The curvature of the energy in N for atoms coupled to cavities on a star with three arms

The bonds ⟨ij⟩ are 1–2, 1–3, 1–4. N bosonic excitations hop by −Σ t(bᵢ†bⱼ + bⱼ†bᵢ). On sites 2, 3 and 4 a two-level atom holds at most one, at energy δ, and elsewhere a cavity holds any number, at energy 0. With E(N) the lowest eigenvalue, is G = E(N + 1) + E(N − 1) − 2E(N) positive?
  (a) N = 3; t = 2; δ = −3
  (b) N = 3; t = 3; δ = −2

Bounds are rounded outwards (lower ones down, upper ones up). Percentages come from the rounded numbers as printed.

(a) Take N = 2. Use the symmetric wavefunction ψ of the N positions, labelled by the sites' occupations. A hop from a site with n bosons then carries a factor n. No off-diagonal element is positive, so by Perron–Frobenius some ground state is nonnegative and has every symmetry. Up to the site permutations (2 3 4) and (2 3), the amplitudes (with their weights) are ψ₁ on 2000 (1), ψ₂ on 1100 (6), ψ₃ on 0110 (6). The weight w counts the configurations that share an amplitude, times N!/Π nᵢ!. H is symmetric for the squared norm Σ wψ², and ⟨H⟩ = Σ wψ(Hψ)/Σ wψ². On the amplitudes, H acts as
  (Hψ)₁ = −12ψ₂
  (Hψ)₂ = −2ψ₁ − 3ψ₂ − 4ψ₃
  (Hψ)₃ = −4ψ₂ − 6ψ₃
For any positive ψ, the lowest level is a weighted average of the entry-by-entry ratios Hψ/ψ, as the overlap of ψ with that nonnegative ground state shows. So the least ratio is a lower bound (Barta), while ⟨H⟩ is an upper bound. ψ = (37, 30, 32) gives Hψ = (−360, −292, −312), with ratios of about −9.73, −9.73, −9.75. The least gives E(2) ≥ −39/4 = −9.75, and ⟨H⟩ = (−13320 − 52560 − 59904)/(1369 + 5400 + 6144) ≤ −9.7408.

Take N = 3. The amplitudes (with their weights) are ψ₁ on 3000 (1), ψ₂ on 2100 (9), ψ₃ on 1110 (18), ψ₄ on 0111 (6). Now
  (Hψ)₁ = −18ψ₂
  (Hψ)₂ = −2ψ₁ − 3ψ₂ − 8ψ₃
  (Hψ)₃ = −4ψ₂ − 6ψ₃ − 2ψ₄
  (Hψ)₄ = −6ψ₃ − 9ψ₄
ψ = (37, 27, 25, 36) gives Hψ = (−486, −355, −330, −474), with ratios of about −13.14, −13.15, −13.2, −13.17. The least gives E(3) ≥ −66/5 = −13.2, and ⟨H⟩ = (−17982 − 86265 − 148500 − 102384)/(1369 + 6561 + 11250 + 7776) ≤ −13.1744.

Take N = 4. The amplitudes (with their weights) are ψ₁ on 4000 (1), ψ₂ on 3100 (12), ψ₃ on 2110 (36), ψ₄ on 1111 (24). Now
  (Hψ)₁ = −24ψ₂
  (Hψ)₂ = −2ψ₁ − 3ψ₂ − 12ψ₃
  (Hψ)₃ = −4ψ₂ − 6ψ₃ − 4ψ₄
  (Hψ)₄ = −6ψ₃ − 9ψ₄
ψ = (33, 21, 16, 16) gives Hψ = (−504, −321, −244, −240), with ratios of about −15.27, −15.29, −15.25, −15. The least gives E(4) ≥ −107/7 ≥ −15.2858, and ⟨H⟩ = (−16632 − 80892 − 140544 − 92160)/(1089 + 5292 + 9216 + 6144) ≤ −15.1891.

Hence G ≥ −15.2858 − 9.75 − 2·(−13.1744) = 1.313 and G ≤ −15.1891 − 9.7408 − 2·(−13.2) = 1.4701, a range of 11% of the uncertified numerical value 1.417. So G > 0, and at any chemical potential μ strictly between −3.4244 and −2.1114, E − μN is lower at N = 3 than at 2 or 4.

(b) Take N = 2. Up to the site permutations (2 3 4) and (2 3), the amplitudes (with their weights) are ψ₁ on 2000 (1), ψ₂ on 1100 (6), ψ₃ on 0110 (6). Now
  (Hψ)₁ = −18ψ₂
  (Hψ)₂ = −3ψ₁ − 2ψ₂ − 6ψ₃
  (Hψ)₃ = −6ψ₂ − 4ψ₃
ψ = (39, 25, 20) gives Hψ = (−450, −287, −230), with ratios of about −11.54, −11.48, −11.5. The least gives E(2) ≥ −150/13 ≥ −11.5385, and ⟨H⟩ = (−17550 − 43050 − 27600)/(1521 + 3750 + 2400) ≤ −11.4978.

Take N = 3. The amplitudes (with their weights) are ψ₁ on 3000 (1), ψ₂ on 2100 (9), ψ₃ on 1110 (18), ψ₄ on 0111 (6). Now
  (Hψ)₁ = −27ψ₂
  (Hψ)₂ = −3ψ₁ − 2ψ₂ − 12ψ₃
  (Hψ)₃ = −6ψ₂ − 4ψ₃ − 3ψ₄
  (Hψ)₄ = −9ψ₃ − 6ψ₄
ψ = (40, 23, 16, 15) gives Hψ = (−621, −358, −247, −234), with ratios of about −15.525, −15.57, −15.44, −15.6. The least gives E(3) ≥ −78/5 = −15.6, and ⟨H⟩ = (−24840 − 74106 − 71136 − 21060)/(1600 + 4761 + 4608 + 1350) ≤ −15.5160.

Take N = 4. The amplitudes (with their weights) are ψ₁ on 4000 (1), ψ₂ on 3100 (12), ψ₃ on 2110 (36), ψ₄ on 1111 (24). Now
  (Hψ)₁ = −36ψ₂
  (Hψ)₂ = −3ψ₁ − 2ψ₂ − 18ψ₃
  (Hψ)₃ = −6ψ₂ − 4ψ₃ − 6ψ₄
  (Hψ)₄ = −9ψ₃ − 6ψ₄
ψ = (24, 12, 7, 5) gives Hψ = (−432, −222, −130, −93), with ratios of about −18, −18.5, −18.57, −18.6. The least gives E(4) ≥ −93/5 = −18.6, and ⟨H⟩ = (−10368 − 31968 − 32760 − 11160)/(576 + 1728 + 1764 + 600) = −7188/389 ≤ −18.4781.

Hence G ≥ −18.6 − 11.5385 − 2·(−15.516) = 0.8935 and G ≤ −18.4781 − 11.4978 − 2·(−15.6) = 1.2241, a range of 31% of the numerical value 1.054. So G > 0, and at any chemical potential μ strictly between −3.9775 and −3.084, E − μN is lower at N = 3 than at 2 or 4.